Young-diagram inequalities for an SU(3) strip with four sites, one triangle, one square and one pendant site per cell

For each n ∈ ℤ, the sites aₙ, bₙ, cₙ and dₙ have three states (colours), P swaps two sites, and

H = Σₙ [2 [P(aₙ, bₙ) + P(bₙ, cₙ) + P(bₙ, dₙ) + P(bₙ, bₙ₊₁) + P(cₙ, aₙ₊₁)] + P(aₙ, cₙ)].

Bound the ground-state energy per cell, e, in exact rationals.

Bounds and percentage ranges are rounded outwards (lower ends down, upper ends up), but values after ≈ are rounded to the nearest. The gap and percentages come from the printed bounds.

Averaged over n, let x = ⟨P(aₙ, bₙ) + P(bₙ, cₙ)⟩/2, y = ⟨P(aₙ, cₙ)⟩, z = ⟨P(bₙ, dₙ)⟩, u = ⟨P(bₙ, bₙ₊₁)⟩ and v = ⟨P(cₙ, aₙ₊₁)⟩, so that e = 4x + y + 2z + 2u + 2v. A block here is two groups of sites, with one coupling inside each and one between them. The sum P(A) of all swaps in a group equals Σ(column − row) over the boxes of its Young diagram, which has at most three rows and is written by row lengths. The swaps across are P(A; B) = P(A ∪ B) − P(A) − P(B), and α⊗β → γ gives the diagrams of A, B and A ∪ B. A block's lowest level, averaged over its images under the lattice's symmetries, is a linear inequality on the means, and a linear program combines these.

Single bonds give x ≥ −1, y ≥ −1, z ≥ −1, u ≥ −1 and v ≥ −1, so e ≥ −4 − 1 − 2 − 2 − 2 = −11. Such blocks of three gain nothing in x, y, z, u and v alone.

Blocks of four sites:
- P(b₁, a₂; c₁, b₂) is least for [11]⊗[2] → [211], at −2 + 1 − 1 = −2, tied with [2]⊗[11] → [211] and [2]⊗[2] → [22], so 2x + u + v ≥ −2 (the last optimum had −4).
Then e = 2(2x + u + v) + y + 2z ≥ −4 − 1 − 2 = −7. An optimal point is x = −1/2, y = −1, z = −1, u = −1/2, v = −1/2.

Blocks of up to five sites:
- P(a₁, b₁, a₂; c₁) is least for [21]⊗[1] → [211], at −2 − 0 = −2, so x + y + v ≥ −2.
- P(a₁, c₁, d₁, b₂; b₁) is least for [22]⊗[1] → [221], at −2 − 0 = −2, tied with [31]⊗[1] → [311], so 2x + z + u ≥ −2 (was −5/2).
- P(b₁, a₂, d₂, b₃; b₂) is least for [22]⊗[1] → [221], at −2 − 0 = −2, tied with [31]⊗[1] → [311], so x + z + 2u ≥ −2 (was −5/2).
Then e = (x + y + v) + (1/3)(2x + z + u) + (1/3)(x + z + 2u) + (2x + u + v) + (4/3)z ≥ −2 − 2/3 − 2/3 − 2 − 4/3 = −20/3 ≈ −6.6667. An optimal point is x = −1/3, y = −2/3, z = −1, u = −1/3, v = −1.

Blocks of six sites:
- P(b₁, a₂, c₂, d₂, b₃; b₂) is least for [32]⊗[1] → [321], at 0 − 2 = −2, tied with [41]⊗[1] → [411], so 2x + z + 2u ≥ −2 (was −7/3).
Then e = (x + y + v) + (1/2)(2x + z + 2u) + (2x + u + v) + (3/2)z ≥ −2 − 1 − 2 − 3/2 = −13/2 = −6.5. An optimal point is x = −1/2, y = −1/2, z = −1, u = 0, v = −1.

Bring in the uncoupled p = ⟨P(aₙ, aₙ₊₁) + P(cₙ, cₙ₊₁)⟩/2, which must cancel in the end:
- 2P(c₁, b₂, a₃; a₂, c₂) + P(a₂, c₂) is least for [21]⊗[2] → [221], at 2(−2 − 0 − 1) + 1 = −5, tied with [3]⊗[11] → [311], so 4x + y + 4v + 4p ≥ −5.
- 2P(a₁, a₂; c₁) − P(a₁, a₂) is least for [11]⊗[1] → [111], at 2(−3 + 1) − (−1) = −3, tied with [2]⊗[1] → [21], so 2y + 2v − p ≥ −3.
Then e = (1/9)(4x + y + 4v + 4p) + (8/9)(2x + z + u) + (2/9)(2x + z + 2u) + (2/3)(2x + u + v) + (4/9)(2y + 2v − p) + (8/9)z ≥ −5/9 − 16/9 − 4/9 − 4/3 − 4/3 − 8/9 = −19/3 ≈ −6.3333. An optimal point is x = −1/2, y = −1/3, z = −1, u = 0, v = −1, p = 1/3.

Bring in the uncoupled q = ⟨P(aₙ, dₙ) + P(cₙ, dₙ)⟩/2 and r = ⟨P(bₙ, aₙ₊₁) + P(cₙ, bₙ₊₁)⟩/2, which must cancel in the end:
- P(c₁, d₂, a₃; a₂, b₂, c₂) + 2P(a₂, b₂, c₂) is least for [111]⊗[111] → [222], at (−3 + 3 + 3) + 2×(−3) = −3, tied with four others, so 4x + 2y + z + 2v + 2p + 2q + 2r ≥ −3.
- 2P(c₁, d₁; b₁) − P(c₁, d₁) is least for [11]⊗[1] → [111], at 2(−3 + 1) − (−1) = −3, tied with [2]⊗[1] → [21], so 2x + 2z − q ≥ −3.
- 2P(b₁, a₂; c₁) − P(b₁, a₂) is least for [11]⊗[1] → [111], at 2(−3 + 1) − (−1) = −3, tied with [2]⊗[1] → [21], so 2x + 2v − r ≥ −3.
Then e = (1/6)(4x + 2y + z + 2v + 2p + 2q + 2r) + (2x + z + 2u) + (1/3)(2x + 2z − q) + (1/3)(2x + 2v − r) + (1/3)(2y + 2v − p) + (1/6)z + (1/3)v ≥ −1/2 − 2 − 1 − 1 − 1 − 1/6 − 1/3 = −6. An optimal point is x = −3/7, y = −1/7, z = −1, u = −1/14, v = −1, p = 5/7, q = 1/7, r = 1/7.

All two-group blocks of up to six among nine consecutive sites (ordered a₁, b₁, c₁, d₁, a₂, …), with 22 unknowns, stay at −6. The uncoupled p, q and r were picked with hindsight, by trying subsets of the means in this program's certificate.

From above, take products of antisymmetrized blocks. A swap is −1 inside one, and between blocks its mean is the chance of equal colours. Periods of 1, 2 and 3 cells were searched.
- Single sites, repeated every two cells: give colour 1 to a₁, d₁, a₂, d₂, colour 2 to b₁, c₂ and colour 3 to c₁, b₂. Then x = 0, y = 0, z = 0, u = 0 and v = 0, so e ≤ 0.
- Pairs, repeated every three cells: antisymmetrize b₁d₁ in colours {1, 2}, c₁a₂ in colours {2, 3}, b₂d₂ in colours {1, 3}, c₂a₃ in colours {1, 2}, b₃d₃ in colours {2, 3} and c₃a₄ in colours {1, 3}. Then x = 1/4, y = 1/4, z = −1, u = 1/4 and v = −1, so e ≤ −9/4 = −2.25.
- Up to three sites, repeated every cell: antisymmetrize a₁b₁c₁ in a singlet; give colour 1 to d₁. Then x = −1, y = −1, z = 1/3, u = 1/3 and v = 1/3, so e ≤ −3.

Numerically, weighted clusters of 9 sites certify e ≥ −5.247 (0.5 s for the best cluster tried), and a matrix-product state of bond dimension 32 certifies e ≤ −4.677 (5 s). The gap between the rational bounds −6 and −3 is 3.00, about 36% of the best upper bound's depth below the infinite-temperature energy of 11/3. By the numerical bounds, the rational lower bound's own error is 25 to 45% of that gap.

The matrix-product state has x = −0.5934, y = −0.7474, z = −0.4032, u = −0.0533, v = −0.3218, p = 0.3365, q = 0.4486 and r = 0.5993 (uncertified). Its excess over −6, which includes its own error, is the sum of each inequality's slack times its multiplier:

inequality | slack | multiplier | product
4x + 2y + z + 2v + 2p + 2q + 2r ≥ −3 | 0.8536 | 1/6 | 0.1423
2x + z + 2u ≥ −2 | 0.3034 | 1 | 0.3034
2x + 2z − q ≥ −3 | 0.5582 | 1/3 | 0.1861
2x + 2v − r ≥ −3 | 0.5703 | 1/3 | 0.1901
2y + 2v − p ≥ −3 | 0.5251 | 1/3 | 0.1750
z ≥ −1 | 0.5968 | 1/6 | 0.0995
v ≥ −1 | 0.6782 | 1/3 | 0.2261

These products, from the rounded means, add up to 1.3225.

With coupling J on the x, z, u and v bonds, e = 2Jx + y + Jz + Ju + Jv. Leaving out the uncoupled pairs, the inequalities above give:

J | optimal x, y, z, u, v | e ≥
0 to 1 | 0, −1, −1, −1/2, −1 | −1 − (5/2)J
1 to 4 | −1/2, −1/2, −1, 0, −1 | −1/2 − 3J